A quantum dot of 16 unit cubes in three layers

Layer 1:
· · A · ·
B C D E ·
· · · F ·

Layer 2:
· · · · ·
G H I J K
L M · · ·

Layer 3:
· · · · ·
N O P · ·
· · · · ·

Layers are stacked along z, with x to the right and y up the page. Bound the lowest eigenvalue λ of the continuum −∇² in the union of A to P, with ψ = 0 on its surface. How is the kinetic energy shared between the directions?

Bounds, including the ranges in percent, are rounded outwards (lower ones down, upper ones up). Gaps and those ranges come from the printed bounds.

Enlarging the dot lowers λ, so the enclosing 5×3×3 box gives λ ≥ π²(1/25 + 1/9 + 1/9) ≥ 2.588. The ball of the same volume 16, with a radius just under 1.5632, lies lower too (Faber–Krahn), so λ ≥ π²/1.5632² ≥ 4.038. Along a wall-to-wall chord of length ℓ, the kinetic energy is at least π²/ℓ² per unit probability. Summed over the axis-parallel chords through a point, 1/ℓ² is 1/25 + 1/9 + 1/4 = 361/900 in G and H; 1/16 + 1/9 + 1/4 = 61/144 in D; 1/16 + 1/4 + 1/4 = 9/16 in E; 1/25 + 1/9 + 1 = 259/225 in I; 1/16 + 1/9 + 1 = 169/144 in B and C; 1/9 + 1/9 + 1 = 11/9 in N, O and P; and no less in A, F, J, K, L and M. So λ ≥ 361π²/900 ≥ 3.958.

A plane section, which costs at least its own lowest level (certified separately), can replace two of the chords. Each cube then pays for its section and for the chord normal to it.

normal | sections and their lower bounds | a cheapest cube | λ ≥
x | BGLN, CHMO 8.10; ADIP 9.35; EFJ 9.58; K 19.73 | G: 8.10 + π²/25 | 8.49
y | BCDEGHIJKNOP 1.93; LM 12.33; A, F 19.73 | D: 1.93 + π²/4 | 4.39
z | GHIJKLM 4.69; ABCDEF 7.65; NOP 10.96 | G: 4.69 + π²/9 | 5.78

The inscribed 3×1×3 box BCDGHINOP gives λ ≤ 11π²/9 ≤ 12.07. A better trial state mixes the normalized ground states of three boxes, each extended by zero: u₁ on BCDGHINOP (3×1×3, level 12.07), u₂ on GHLM (2×2×1, level 14.81) and u₃ on GHIJK (5×1×1, level 20.14). Where they overlap, (∫uᵢuⱼ, ∫∇uᵢ·∇uⱼ) is (0.348, 1.63) for u₁u₂; (0.525, 5.96) for u₁u₃; (0.274, 3.48) for u₂u₃. These are rounded to the safe side, and ψ = 10u₁ + 6u₂ − u₃ has ∫ψ² ≥ 164.972 and ∫|∇ψ|² ≤ 1794.94, so λ ≤ 10.89.

Hersch's method gives each shared face its own number p, and adds p∫ψ² over that face to the energy on one side and −p∫ψ² on the other, which changes nothing in total. Each cube then separates into intervals with these Robin coefficients at their ends (∞ at walls), and λ is at least the lowest cube's level. The table gives each interval's two coefficients and its ground state, with rounded constants and coordinates measured within the cube, and adds up the exact levels, each rounded down.

cube | x ends: ground state | y | z | level ≥
A | (∞, ∞): sin(πx) | (−3.2, ∞): sinh(3.19(1−y)) | (∞, ∞): sin(πz) | 9.86 − 10.18 + 9.86 = 9.54
B | (∞, −0.4): sin(1.26x) | (∞, ∞): sin(πy) | (∞, −1.7): sinh(1.55z) | 1.59 + 9.86 − 2.42 = 9.03
C | (0.4, 0.2): cos(0.750x − 0.49) | (∞, ∞): sin(πy) | (∞, −1.4): sinh(1.14z) | 0.56 + 9.86 − 1.31 = 9.11
D | (−0.2, 1.1): sin(0.720(1−x) + 0.58) | (∞, 3.2): sin(2.48y) | (∞, 0): sin(πz/2) | 0.51 + 6.15 + 2.46 = 9.12
E | (−1.1, ∞): sinh(0.553(1−x)) | (3.2, ∞): sin(2.48(1−y)) | (∞, 0.5): sin(1.84z) | −0.31 + 6.15 + 3.37 = 9.21
F | (∞, ∞): sin(πx) | (∞, −3.2): sinh(3.19y) | (∞, ∞): sin(πz) | 9.86 − 10.18 + 9.86 = 9.54
G | (∞, −0.4): sin(1.26x) | (1.6, ∞): sin(2.20(1−y)) | (1.7, 1.7): cos(1.62z − 0.81) | 1.59 + 4.83 + 2.62 = 9.04
H | (0.4, 1.3): cos(1.17x − 0.33) | (2.1, ∞): sin(2.31(1−y)) | (1.4, 1.6): cos(1.54z − 0.74) | 1.36 + 5.33 + 2.37 = 9.06
I | (−1.3, 1.5): sinh(1.28(1−x) + 1.3) | (∞, ∞): sin(πy) | (0, 1.2): cos(0.918z) | −1.66 + 9.86 + 0.84 = 9.04
J | (−1.5, 3.2): sinh(1.44(1−x) + 0.48) | (∞, ∞): sin(πy) | (−0.5, ∞): sin(1.17(1−z)) | −2.07 + 9.86 + 1.35 = 9.14
K | (−3.2, ∞): sinh(3.19(1−x)) | (∞, ∞): sin(πy) | (∞, ∞): sin(πz) | −10.18 + 9.86 + 9.86 = 9.54
L | (∞, −0.5): sin(1.17x) | (∞, −1.6): sinh(1.43y) | (∞, ∞): sin(πz) | 1.35 − 2.04 + 9.86 = 9.17
M | (0.5, ∞): sin(1.84(1−x)) | (∞, −2.1): sinh(2.03y) | (∞, ∞): sin(πz) | 3.37 − 4.12 + 9.86 = 9.11
N | (∞, −0.4): sin(1.26x) | (∞, ∞): sin(πy) | (−1.7, ∞): sinh(1.55(1−z)) | 1.59 + 9.86 − 2.42 = 9.03
O | (0.4, 1): cos(1.09x − 0.35) | (∞, ∞): sin(πy) | (−1.6, ∞): sinh(1.43(1−z)) | 1.19 + 9.86 − 2.04 = 9.01
P | (−1, ∞): (1−x) | (∞, ∞): sin(πy) | (−1.2, ∞): sinh(0.790(1−z)) | 9.86 − 0.63 = 9.23

Hence λ ≥ 9.01, set by O, which beats the planes' 8.49. Subdividing tightens this. Each row below uses the optimal p on its grid for the lower bound, and Rayleigh–Ritz with piecewise triquadratic functions for the upper one. Graded parts grow as 1:3:5 from both ends.

parts per side | numbers p | functions | lower | upper | gap/upper | time
1 | 21 | 43 | 9.08 | 10.12 | 10% | 7 ms
2 equal | 276 | 639 | 9.26 | 9.97 | 7.1% | 40 ms
4 equal | 2640 | 6559 | 9.54 | 9.89 | 3.5% | 0.6 s
4 graded | 2640 | 6559 | 9.63 | 9.87 | 2.4% | 0.7 s
6 graded | 9396 | 23903 | 9.73 | 9.85 | 1.2% | 4.6 s

Let T be the ground state's kinetic energy along one axis. Multiplying that term by t is the same as dividing lengths along the axis by √t, and the new level is at most 9.85 + (t − 1)T.

axis | t | lower | upper | hence
x | 0.64 | 9.12 | 9.36 | T ≤ 2.03
x | 1.44 | 10.17 | 10.41 | T ≥ 0.727
y | 0.64 | 7.28 | 7.43 | T ≤ 7.14
y | 1.44 | 11.85 | 12.15 | T ≥ 4.54
z | 0.64 | 8.52 | 8.73 | T ≤ 3.70
z | 1.44 | 10.57 | 10.80 | T ≥ 1.63

With 9.73 ≤ λ ≤ 9.85, T is 7% to 21% of λ along x (the best trial state has 13.4%), 46% to 74% of λ along y (the best trial state has 60.9%) and 16% to 39% of λ along z (the best trial state has 25.7%).